A copper complex with 9 nuclei, in a field

An electron spin 1/2 has H = 700 Sᶻ + Σ A S·I (model values, MHz) with 1 × ⁶³Cu (I = 3/2, A = 60) and 8 × ¹H (I = 1/2, A = 24). Bound the lowest energy E at M = Sᶻ + Σ Iᶻ = −2, 0 and 2.

Bounds are rounded outwards (lower ones down, upper ones up), and the pieces' minima and the coefficients in Hψ/ψ are rounded down. Gains and percentages come from the printed bounds.

A star of bonds has no sign problem, so by Perron–Frobenius each group's total spin K is maximal in the lowest state, K = (3/2, 4). Give each a piece A S·K + βSᶻ − μm, with m = Sᶻ + Kᶻ. These sum to H − μM if Σβ = 700 + μ, and then E ≥ μM + the sum of their minima. Their lower Breit–Rabi levels are −A/4 − μm − ½√(A²(K+½)² + 2Aβm + β²), or AK/2 ± β/2 − μm in the stretched states m = ±(K+½). With μ = 0, β = (453, 247) gives E ≥ −276.711 − 174.945 = −451.656 at every M.

Barta's bound is E ≥ min Hψ/ψ for any ψ > 0, with the off-diagonal elements made negative. View a group as 2K qubits with n up, and take ψ = Π zⁿ. To the diagonal energy, flip-flops add −Σ|A|z(2K − n)/2 with the electron up, and −Σ|A|n/(2z) with it down.

M = −2. The basis state Sᶻ = −1/2, Kᶻ = (3/2, −3) gives E ≤ −(700 + 60×3/2 − 24×3)/2 = −359. With μ = −15 the minima are:
  A = 60, β = 339, at m = 1: −15 + 15 − ½√(120² + 40680 + 339²) ≥ −206.156
  A = 24, β = 346, at m = −7/2: −6 − 52.5 − ½√(108² − 58128 + 346²) ≥ −193.826
So E ≥ −206.156 − 193.826 + 30 = −369.982. With z = (5.75, 2.57), Hψ/ψ is at least:
  electron up, Σn = 3: −507.22 + 202.5n₁ + 42.84n₂, least at (0, 3): −378.7
  electron down, Σn = 4: −257 − 35.218n₁ − 16.67n₂, least at (3, 1): −379.324
So E ≥ −379.324 by Barta. Diagonalizing 8 states certifies [−365.240, −365.239], with ⟨Kᶻ⟩ ≈ (1.45, −2.96).

M = 0. The basis state Sᶻ = −1/2, Kᶻ = (3/2, −1) gives E ≤ −(700 + 60×3/2 − 24×1)/2 = −383. With μ = −12.3 the minima are:
  A = 60, β = 300, at m = 1: −15 + 12.3 − ½√(120² + 36000 + 300²) ≥ −190.050
  A = 24, β = 387.7, at m = −3/2: −6 − 18.45 − ½√(108² − 27914.4 + 387.7²) ≥ −207.522
So E ≥ −190.050 − 207.522 = −397.572. With z = (5.7, 5.7), Hψ/ψ is at least:
  electron up, Σn = 5: −803.2 + 201n₁ + 80.4n₂, least at (0, 5): −401.2
  electron down, Σn = 6: −257 − 35.264n₁ − 14.106n₂, least at (3, 3): −405.11
So E ≥ −405.11 by Barta. Diagonalizing 8 states certifies [−390.884, −390.883], with ⟨Kᶻ⟩ ≈ (1.44, −0.95).

M = 2. The basis state Sᶻ = −1/2, Kᶻ = (3/2, 1) gives E ≤ −(700 + 60×3/2 + 24×1)/2 = −407. With μ = −11 the minima are:
  A = 60, β = 314, at m = 1: −15 + 11 − ½√(120² + 37680 + 314²) ≥ −198.086
  A = 24, β = 375, at m = 1/2: −6 + 5.5 − ½√(108² + 9000 + 375²) ≥ −201.305
So E ≥ −198.086 − 201.305 − 22 = −421.391. With z = (6.55, 14.7), Hψ/ψ is at least:
  electron up, Σn = 7: −1743.7 + 226.5n₁ + 188.4n₂, least at (0, 7): −424.9
  electron down, Σn = 8: −257 − 34.581n₁ − 12.817n₂, least at (3, 5): −424.828
So E ≥ −424.9 by Barta. Diagonalizing 8 states certifies [−414.6114, −414.6113], with ⟨Kᶻ⟩ ≈ (1.46, 1.03).

Each bound's distance from the upper end of E's enclosure, relative to that end's gain below the basis state. The last two bounds optimize a log ψ that is quadratic in the n's:
M | gain | pieces | Barta | quadratic, lower | quadratic, upper
−2 | 6.239 | 76% | 226% | −367.11 (30%) | −365.223 (0.26%)
0 | 7.883 | 85% | 180% | −392.49 (20%) | −390.871 (0.15%)
2 | 7.6113 | 89% | 135% | −415.75 (15%) | −414.6062 (0.067%)